A sum of squares for a Heisenberg magnet on an infinite decorated chain of three sites per cell

Site i has spin sᵢ and spin vector Sᵢ (ħ = 1). H is the sum of h over all shifts of the site numbers by multiples of 3. Enclose the ground-state energy per cell, e₀, for
  h = 3S₁·S₃ + 2S₁·S₄ + 3S₂·S₃ + S₂·S₆ + S₃·S₅, with all spins 1/2

The aim is to write the energy as a constant plus squares A†A, whose means cannot be negative. Write [i j] for 4Sᵢ·Sⱼ. For spins ½, [i j]² = 3 − 2[i j] and [i j][j k] + [j k][i j] = 2[i k]. H is unchanged by shifts. Average the ground state over them, and write ≃ between operators that then have equal means. Let K = 4h = 3[1 3] + 2[1 4] + 3[2 3] + [2 6] + [3 5], and take
  A₁ = [1 5] + 2[4 5] + [5 7]
    A₁² = 18 − 2[1 5] + 4[1 4] + 2[1 7] − 8[4 5] + 4[4 7] − 2[5 7] ≃ 18 − 2[1 5] + 8[1 4] + 2[1 7] − 8[1 2] − 2[2 4]
  A₂ = 1 − [2 5]
    A₂² = 4 − 4[2 5]
  A₃ = 4 + [1 4] + [4 6] + [4 7]
    A₃² = 25 + 6[1 4] + 6[4 6] + 6[4 7] + 2[1 6] + 2[1 7] + 2[6 7] ≃ 25 + 12[1 4] + 6[1 3] + 2[1 6] + 2[1 7] + 2[3 4]
  A₄ = 13 + [2 6] + 3[4 6] + 4[5 6] + [6 8]
    A₄² = 250 + 24[2 6] + 60[4 6] + 72[5 6] + 24[6 8] + 6[2 4] + 8[2 5] + 2[2 8] + 24[4 5] + 6[4 8] + 8[5 8] ≃ 250 + 24[2 6] + 60[1 3] + 72[2 3] + 24[3 5] + 6[2 4] + 16[2 5] + 2[2 8] + 24[1 2] + 6[1 5]
Let W = 3A₁² + 4A₂² + 2A₃² + A₄², and compare it with the energy term by term:
operator | coefficient in W | in 24K
[1 3] | 2·6 + 60 = 72 | 72
[1 4] | 3·8 + 2·12 = 48 | 48
[2 3] | 72 | 72
[2 6] | 24 | 24
[3 5] | 24 | 24
[1 5] | 3·(−2) + 6 = 0 | 0
[1 7] | 3·2 + 2·2 = 10 | 0
[1 2] | 3·(−8) + 24 = 0 | 0
[2 4] | 3·(−2) + 6 = 0 | 0
[2 5] | 4·(−4) + 16 = 0 | 0
[1 6] | 2·2 = 4 | 0
[3 4] | 2·2 = 4 | 0
[2 8] | 2 | 0
1 | 3·18 + 4·4 + 2·25 + 250 = 370 | 0
So 24K ≃ W − 370 − 10[1 7] − 4[1 6] − 4[3 4] − 2[2 8]. As ⟨W⟩ ≥ 0 and each bracket is −3 or 1, 4e₀ ≥ (−370 − 10 − 4 − 4 − 2)/24 = −65/4 = −16.25.

For an upper bound, take the state, repeated every six sites, with
  S₁ + S₆ (spin 1) and S₄ + S₅ (spin 1) coupled to spin 0, with scalar product −2
  the singlet S₂·S₃ = −3/4
In a group of sites at its largest spin p, Sᵢ acts as sᵢ/p times the group's spin, and an inner bond gives sᵢsⱼ. A bond between separate factors of the state gives ⟨Sᵢᶻ⟩⟨Sⱼᶻ⟩. Two cells give e₀ ≤ [2·(−1/2) + 3·(−3/4) + 3·(−1/2) + 3·(−1/2)]/2 = −25/8 = −3.125.

Hence −4.0625 ≤ e₀ ≤ −3.125, a gap of 30% of the trial energy's depth below the spectrum's mean (at 0). A ring of 12 sites gives −3.637 (uncertified).